A lower bound worked in full for HAlOH with its H1–O–Al–H2 dihedral at 150°, (3e, 3o)

The model geometry is planar Cs, with these bond lengths in Å: Al–O 1.71; O–H1 0.96; Al–H2 1.61. Angles: H1–O–Al 125°, H2–Al–O 115°. Dihedral: H1–O–Al–H2 180°. From there the two halves turn rigidly about Al–O, until the dihedral H1–O–Al–H2 is 150°. H is the Coulomb Hamiltonian of 3 electrons in the 3 natural orbitals of a doublet CASSCF/cc-pVDZ solution, with 10 inner orbitals kept full.

Orbitals (main atomic weights; outer means beyond the valence shells):
1: on O; O 2p 77%, O 2s 9%
2: on Al; Al 3p 50%, Al 3s 39%
3: partly outer

With E_pq = Σ_σ a†_pσ a_qσ, and leaving out the constant energy of the nuclei and inner orbitals, H = Σ h_pq E_pq + ½ Σ (pq|rs)(E_pq E_rs − δ_qr E_ps). The integrals below, rounded to whole millihartrees (mEh), define this finite model, whose lower bounds say nothing about the continuum. Those not related to them by permutation symmetry are zero.
h₁₁ = −1654, h₂₂ = −804, h₃₃ = −545, h₁₂ = −48, h₁₃ = −196, h₂₃ = −94
(11|11) = 749, (22|22) = 373, (33|33) = 633, (11|22) = 254, (11|33) = 665, (22|33) = 268
(12|12) = 11, (13|13) = 177, (23|23) = 16
(11|12) = 55, (11|13) = 201, (11|23) = 65, (12|13) = 34, (12|22) = −11, (12|23) = 6, (12|33) = 41, (13|22) = −4, (13|23) = 24, (13|33) = 167, (22|23) = −11, (23|33) = 60

Enclose its lowest doublet energy E by a trial state and a certificate short enough to check.

Energy bounds are rounded outwards (lower ones down, upper ones up), and floors on eigenvalues and the certificate's constant are rounded down. Gaps come from the printed energies.

The determinant Φ with occupations |210⟩ has E₀ = 2h₁₁ + h₂₂ + (11|11) + 2(11|22) − (12|12) = −2866. These orthogonal functions have its spin:
E₃₁²Φ/2, with coupling to Φ (13|13) = 177, lies −2h₁₁ + 2h₃₃ − (11|11) + (33|33) − 2(11|22) + 2(22|33) + (12|12) − (23|23) = 2125 above it
E₂₁E₃₁Φ, with coupling to Φ (12|13) = 34, lies −2h₁₁ + h₂₂ + h₃₃ − (11|11) + (22|22) − 2(11|22) + 2(22|33) + (12|12) − (23|23) = 1606 above it
E₃₁E₃₂Φ, with coupling to Φ (13|23) = 24
On Φ and these, H − E₀ has the lower triangle [0; 177, 2125; 34, −45, 1606; 24, −10, −6, 1908]. The coefficients 1, −0.08, −0.02, −0.01 give E ≤ −2866 − 15.8892/1.0069 ≤ −2881.78. Full CI, which is numerically exact, gives E ≤ −2881.889, so the correlation energy E₀ − E is 15.889 mEh.

On 3 electrons, H is a sum over pairs of K = (h + h′)/2 + v, where h and h′ act on the pair's two electrons and v is their repulsion. A doublet has on average 1.5 singlet and 1.5 triplet pairs. Each costs at least K's lowest eigenvalue for its spin (the D condition). The normalized pair 11 has 2×(−1654)/2 + 749 = −905.0, and 12 has (−1654 − 804)/2 + 254 ± 11. Here are K's blocks, as rounded lower triangles, each with a floor on its eigenvalues that was proved by exact elimination.
Singlet 11, 12, 13, 22, 23, 33: [−905.0; 43.8, −964.0; 145.7, 52.0, −257.5; 11.0, −49.5, 8.5, −431.0; 48.1, −96.0, 41.0, −82.0, −390.5; 177.0, 33.9, 97.6, 16.0, 18.4, 88.0] ≥ −1015.6
Triplet 12, 13, 23: [−986.0; −16.0, −611.5; 108.0, −7.0, −422.5] ≥ −1006.6
So E ≥ −1.5×1015.6 − 1.5×1006.6 = −3033.3, a gap of 953% of the correlation energy.

Holes give the Q condition. The full shell has the Fock elements F₁₁ = −1654 + 749 + 2×254 − 11 + 2×665 − 177 = 745, F₂₂ = −804 + 373 + 2×254 − 11 + 2×268 − 16 = 586, F₃₃ = −545 + 633 + 2×665 − 177 + 2×268 − 16 = 1761, F₁₂ = 54, F₁₃ = 158 and F₂₃ = 51, and the energy tr(h + F) = 89. Its 3 holes have −F for h and the same repulsion, and form 1.5 singlet and 1.5 triplet pairs.
Singlet 11, 12, 13, 22, 23, 33: [4.0; 39.6, −400.5; 172.5, 73.5, −411.0; 11.0, −53.7, 8.5, −213.0; 48.1, −77.0, 38.0, −51.6, −889.5; 177.0, 33.9, 124.5, 16.0, 48.8, −1128.0] ≥ −1174.5
Triplet 12, 13, 23: [−422.5; 5.5, −765.0; 89.0, −10.0, −921.5] ≥ −937.6
So E ≥ 89 − 1.5×1174.5 − 1.5×937.6 ≥ −3079.2, a gap of 1242%.

Subtracting squares first does better. Let γ_pq = ⟨E_pq⟩ and Γ_pq,rs = Σ_στ ⟨a†_pσ a†_qτ a_sτ a_rσ⟩ = Γ_qp,sr = Γ_rs,pq in a real state, so that ⟨H⟩ = Σ h_pq γ_pq + ½ Σ (pr|qs) Γ_pq,rs. ‖B‖² is ⟨B†B⟩ summed over any spin components, P†_pq = a†_p↑a†_q↓ + a†_q↑a†_p↓ (one term if p = q), and σ_pq = a†_p σ a_q with Pauli's matrices.
s₁ = ‖P†₁₁ + 0.09P†₁₂ + 0.09P†₃₃ + 0.03P†₂₃‖² = 1.0261 − 1.0081γ₁₁ − 0.009γ₂₂ − 0.009γ₃₃ − 0.18γ₁₂ − 0.0054γ₁₃ − 0.0054γ₂₃ + 0.5Γ₁₁,₁₁ + 0.0081Γ₁₂,₁₂ + 0.0081Γ₁₂,₂₁ + 0.0009Γ₂₃,₂₃ + 0.0009Γ₂₃,₃₂ + 0.00405Γ₃₃,₃₃ + 0.18Γ₁₁,₁₂ + 0.06Γ₁₁,₂₃ + 0.09Γ₁₁,₃₃ + 0.0054Γ₁₂,₂₃ + 0.0054Γ₁₂,₃₂ + 0.0162Γ₁₂,₃₃ + 0.0054Γ₂₃,₃₃
s₂ = ‖σ₁₃ − 0.96σ₁₁ − 0.09σ₃₁ − 0.01σ₂₁‖² = 2.7894γ₁₁ + 3γ₃₃ − 5.76γ₁₃ − 2.7648Γ₁₁,₁₁ − 0.0002Γ₁₂,₁₂ − 0.0001Γ₁₂,₂₁ − 2.0162Γ₁₃,₁₃ − 1.0081Γ₁₃,₃₁ − 0.0576Γ₁₁,₁₂ + 5.2416Γ₁₁,₁₃ + 0.06Γ₁₁,₂₃ + 0.54Γ₁₁,₃₃ − 0.0036Γ₁₂,₁₃ − 0.0018Γ₁₂,₃₁
s₃ = ‖σ₃₃ + 0.3σ₂₃‖² = 3.27γ₃₃ − 0.18Γ₂₃,₂₃ − 0.09Γ₂₃,₃₂ − 3Γ₃₃,₃₃ − 1.8Γ₂₃,₃₃
s₄ = ‖P†₂₂ + 0.05P†₁₁‖² = 1.0025 − 0.0025γ₁₁ − γ₂₂ + 0.00125Γ₁₁,₁₁ + 0.5Γ₂₂,₂₂ + 0.05Γ₁₁,₂₂
s₅ = ‖P†₁₃ + 0.2P†₁₂‖² = 2.08 − 1.04γ₁₁ − 0.04γ₂₂ − γ₃₃ − 0.4γ₂₃ + 0.04Γ₁₂,₁₂ + 0.04Γ₁₂,₂₁ + Γ₁₃,₁₃ + Γ₁₃,₃₁ + 0.4Γ₁₂,₁₃ + 0.4Γ₁₂,₃₁

In ⟨H⟩ − 702s₁ − 75s₂ − 110s₃ − 208.2s₄ − 138.6s₅, these coefficients change:
constant: −1.0261×702 − 1.0025×208.2 − 2.08×138.6 ≥ −1217.34
γ₁₁: −1654 + 1.0081×702 − 2.7894×75 + 0.0025×208.2 + 1.04×138.6 ≈ −1010.85
γ₂₂: −804 + 0.009×702 + 208.2 + 0.04×138.6 ≈ −583.94
γ₃₃: −545 + 0.009×702 − 3×75 − 3.27×110 + 138.6 ≈ −984.78
γ₁₂: −96 + 0.18×702 = 30.36
γ₁₃: −392 + 0.0054×702 + 5.76×75 ≈ 43.79
γ₂₃: −188 + 0.0054×702 + 0.4×138.6 ≈ −128.77
Γ₁₁,₁₁: 374.5 − 0.5×702 + 2.7648×75 − 0.00125×208.2 ≈ 230.6
Γ₁₂,₁₂: 254 − 0.0081×702 + 0.0002×75 − 0.04×138.6 ≈ 242.78
Γ₁₂,₂₁: 11 − 0.0081×702 + 0.0001×75 − 0.04×138.6 ≈ −0.22
Γ₁₃,₁₃: 665 + 2.0162×75 − 138.6 ≈ 677.62
Γ₁₃,₃₁: 177 + 1.0081×75 − 138.6 ≈ 114.01
Γ₂₂,₂₂: 186.5 − 0.5×208.2 = 82.4
Γ₂₃,₂₃: 268 − 0.0009×702 + 0.18×110 ≈ 287.17
Γ₂₃,₃₂: 16 − 0.0009×702 + 0.09×110 ≈ 25.27
Γ₃₃,₃₃: 316.5 − 0.00405×702 + 3×110 ≈ 643.66
Γ₁₁,₁₂: 110 − 0.18×702 + 0.0576×75 = −12.04
Γ₁₁,₁₃: 402 − 5.2416×75 = 8.88
Γ₁₁,₂₂: 11 − 0.05×208.2 = 0.59
Γ₁₁,₂₃: 68 − 0.06×702 − 0.06×75 = 21.38
Γ₁₁,₃₃: 177 − 0.09×702 − 0.54×75 = 73.32
Γ₁₂,₁₃: 130 + 0.0036×75 − 0.4×138.6 = 74.83
Γ₁₂,₂₃: 12 − 0.0054×702 ≈ 8.21
Γ₁₂,₃₁: 68 + 0.0018×75 − 0.4×138.6 ≈ 12.7
Γ₁₂,₃₂: −8 − 0.0054×702 ≈ −11.79
Γ₁₂,₃₃: 48 − 0.0162×702 ≈ 36.63
Γ₂₃,₃₃: 120 − 0.0054×702 + 1.8×110 ≈ 314.21
Sharing each, unrounded, among its equal moments gives new integrals, and a new K.
Singlet 11, 12, 13, 22, 23, 33: [−549.65; 2.22, −554.83; 21.76, 11.57, −206.20; 0.59, −4.82, 8.49, −419.14; 15.12, 9.16, 72.59, −61.08, −471.92; 73.32, 25.90, 251.66, 16.00, 176.65, 302.53] ≥ −555.95
Triplet 12, 13, 23: [−554.39; −1.12, −434.21; −0.95, 24.59, −522.46] ≥ −554.42
So E ≥ −1217.34 − 1.5×555.95 − 1.5×554.42 ≥ −2882.90, a gap of 6.4%, and with the short trial state −2882.90 ≤ E ≤ −2881.78.

What each square buys, with the weights optimized afresh each time:
square | E ≥ with those up to it | E ≥ with all but it
s₁ | −3005.8 | −2958.7
s₂ | −2890.8 | −3005.2
s₃ | −2889.7 | −2887.5
s₄ | −2887.6 | −2889.7
s₅ | −2882.8 | −2887.6

A semidefinite program over all squares of aa, a†a† and a†a (DQG) certifies −2881.895 (a gap of 0.038%, in 0.01 s). Adding T1 and T2′, the sums of two squares of cubic operators whose three-electron terms cancel, gives −2881.890 (exact but for rounding).